Delsarte–Yudin bounds for 53 particles on the sphere S³ with the Riesz repulsion 1/r²

N = 53 classical particles lie on the unit sphere in ℝ⁴, and r is the chord between two. The energy E sums 1/r² over all 1378 pairs, and E₀ is its minimum.

Bounds are rounded outwards (lower ones down, upper ones up) after allowing for numerical error, which can move even a round value. Gaps come from the printed bounds, and shares of the gap are rounded so that they add up.

With t = x·y = 1 − r²/2, a pair has f(t) = 1/(2 − 2t). The zonal polynomials of S³ are P₁ = t, P₂ = (4t² − 1)/3, P₃ = 2t³ − t, P₄ = (16t⁴ − 12t² + 1)/5, P₅ = (16t⁵ − 16t³ + 3t)/3, P₆ = (64t⁶ − 80t⁴ + 24t² − 1)/7, P₇ = 16t⁷ − 24t⁵ + 10t³ − t, … By the addition theorem, each structure factor S_k = 1 + (2/53) Σ_pairs P_k(t) is a sum of squares. For h = Σ c_k P_k,
E = 1404.5 c₀ − 26.5 h(1) + Σ_pairs (f − h) + 26.5 Σ_(k≥1) c_k S_k,
so E₀ ≥ 1404.5 c₀ − 26.5 h(1) if h ≤ f and c₁, c₂, … ≥ 0.

Where should h touch f? The uniform moments are ⟨t^j⟩ = 0, 1/4, 0, 1/8, 0, 5/64, 0, 7/128, … If S₁ to S_m vanished, a particle's 52 partners would have Σ t^j = 53⟨t^j⟩ − 1 = −1, 49/4, −1, 45/8, −1, 201/64, −1, 243/128, … up to j = m. Rule m, the Gauss or Radau quadrature for these sums, puts w partners at each root t of a polynomial. As f's derivatives are nonnegative, its Hermite interpolant there is an h ≤ f. Each has c_k ≥ 0, and proves E₀ ≥ 26.5 Σ w f. The last column is the rule's own 1 + Σ w P_(m+1)(t), which no real configuration can make negative. All entries are calculated from the unrounded t and w.
m | polynomial | t (w) | f(t) | lower bound | S_(m+1)
1 | 52t + 1 | −0.019 (52) | 0.4906 | 675 | −16
2 | (t + 1)(68t − 15) | −1 (10.22), 0.221 (41.78) | 0.2500, 0.6415 | 777 | −18
3 | 64t² + 4t − 15 | −0.516 (25.36), 0.454 (26.64) | 0.3297, 0.9156 | 867.9 | −8.6
4 | (t + 1)(90t² − 22t − 15) | −1 (3.55), −0.304 (28.18), 0.548 (20.27) | 0.2500, 0.3835, 1.107 | 904.5 | −8.6
5 | 78t³ + 12t² − 35t − 2 | −0.724 (12.16), −0.056 (25.12), 0.627 (14.72) | 0.2900, 0.4733, 1.341 | 931.3 | −4.5
6 | (t + 1)(528t³ − 78t² − 198t + 13) | −1 (1.54), −0.577 (15.72), 0.065 (22.36), 0.660 (12.38) | 0.2500, 0.3171, 0.5346, 1.469 | 940.86 | −3.3
7 | 368t⁴ + 160t³ − 216t² − 60t + 13 | −0.843 (5.57), −0.417 (16.04), 0.149 (19.28), 0.676 (11.12) | 0.2713, 0.3529, 0.5874, 1.543 | 944.59 | 0.51
At m = 8 the rule needs w = −0.92 at t = −1. Rule 7 has S₉ = 6.5, S₁₀ = 1.5, S₁₁ = −3.0, S₁₂ = 1.1, S₁₃ = 0.91.

For an explicit h of degree 7, round the nodes to −0.84, −0.84, −0.42, −0.42, 0.15, 0.15, 0.68, 0.68 (doubled where h is tangent). Calculated unrounded and shown to 5 decimals, f's divided differences are
order 0: 0.27174, 0.27174, 0.35211, 0.35211, 0.58824, 0.58824, 1.5625, 1.5625
order 1: 0.14768, 0.19137, 0.24797, 0.41425, 0.69204, 1.83824, 4.88281
order 2: 0.104, 0.13476, 0.29173, 0.48735, 2.16263, 5.74449
order 3: 0.07324, 0.15855, 0.34321, 1.52298, 6.75822
order 4: 0.08617, 0.18653, 1.07252, 4.75931
order 5: 0.10137, 0.58289, 3.35163
order 6: 0.31679, 1.82154
order 7: 0.98997
h = 0.27174 + 0.14768(t + 0.84) + 0.104(t + 0.84)² + 0.07324(t + 0.84)²(t + 0.42) + 0.08617(t + 0.84)²(t + 0.42)² + 0.10137(t + 0.84)²(t + 0.42)²(t − 0.15) + 0.31679(t + 0.84)²(t + 0.42)²(t − 0.15)² + 0.98997(t + 0.84)²(t + 0.42)²(t − 0.15)²(t − 0.68)
= 0.49872 + 0.51042t + 0.52581t² + 0.30291t³ + 0.02577t⁴ + 0.85424t⁵ + 1.84133t⁶ + 0.98997t⁷
= 0.77725 + 1.14539 P₁ + 1.18567 P₂ + 1.01169 P₃ + 0.72732 P₄ + 0.4386 P₅ + 0.2014 P₆ + 0.06187 P₇.
Here f − h = (t + 0.84)²(t + 0.42)²(t − 0.15)²(t − 0.68)² f⁽⁸⁾(ξ)/40320 ≥ 0, h(1) = 5.5492 and E₀ ≥ 944.5.

Rule 7 violates S₁₁ ≥ 0. Linear programs go further, with h ≤ f proved in interval arithmetic.
degree | k > 7 held at S_k ≈ 0 | nearest shells t (w) with w ≥ 0.01, uncertified | lower bound | next S_k ≤ −0.002 (k ≤ 24) | seconds
11 | 11 | −0.248 (10), 0.181 (17.19), 0.679 (10.83) | 945.12 | S₁₂ = −1.2 | 0.06
12 | 11, 12 | −0.156 (8.22), 0.192 (16.01), 0.68 (10.78) | 945.17 | S₁₃ = −1.3 | 0.07
13 | 11, 12, 13 | 0.008 (9.85), 0.239 (11.29), 0.682 (10.59) | 945.43 | S₂₁ = −0.11 | 0.07
21 | 11, 12, 13, 21 | 0.011 (9.87), 0.24 (11.18), 0.682 (10.58) | 945.43 | – | 0.09

The best of 1000 numerical descents has, numerically, 12 kinds of site, with t from −0.934 to 0.735. Its verified energy gives 945.43 ≤ E₀ ≤ 947.15. Random positions average 1378.0, so the correlation energy (the amount that the upper bound saves) is 430.9. Relative to the correlation energy, the gap is 63% at degree 1, 39% at 2, 18% at 3, 9.9% at 4, 3.7% at 5, 1.5% at 6, 0.59% at 7, 0.47% at 11, 0.46% at 12, 0.40% at 13 and 0.40% at 21.

Of the remaining gap of 1.72, Σ (f − h) supplies 51.6% (all shares are uncertified, and from unrounded values). Here the trial's pairs are assigned to the relaxed optimum's nearest shell in t:
r | partners, relaxed | partners, trial | share of gap
0.798 | 10.6 | 10.91 | 42.5%
1.233 | 11.2 | 11.47 | 3.9%
1.406 | 9.87 | 8.6 | 0.4%
1.626 | 1.36 | 3.96 | 0.1%
1.670 | 9.50 | 6.34 | under 0.1%
1.794 | 5.65 | 6.75 | 0.6%
1.937 | 3.86 | 3.96 | 4.1%
The S_k supply 48.4%, with 13.1% from those that the next table leaves out. Forbidding P_k at degree 21 adds the last column to the relative gap. A 0 means zero within the solvers' tolerance.
k | c_k | relaxed S_k | trial S_k | share of gap | loss
1 | 1.15 | 0 | 1.9×10⁻⁷ | under 0.1% | 119%
2 | 1.19 | 0 | 5.4×10⁻⁶ | under 0.1% | 55%
4 | 0.734 | 0 | 0.0040 | 4.5% | 16%
5 | 0.452 | 0 | 0.0043 | 3.1% | 8.1%
6 | 0.212 | 0 | 0.024 | 7.7% | 2.9%
7 | 0.0749 | 0 | 0.17 | 20.0% | 0.81%
8 | 0 | 1.5 | 1.7 | 0% | 0
9 | 0 | 4.6 | 4.0 | 0% | 0
10 | 0 | 1.0 | 0.86 | 0% | 0

No slack term can exceed the gap, so a ground state has every r ≥ 0.42 (by interval bounds on the last f − h; the trial's least is 0.728) and S₁ ≤ 1.72/(26.5c₁) ≤ 0.057, or |Σx| ≤ 1.8.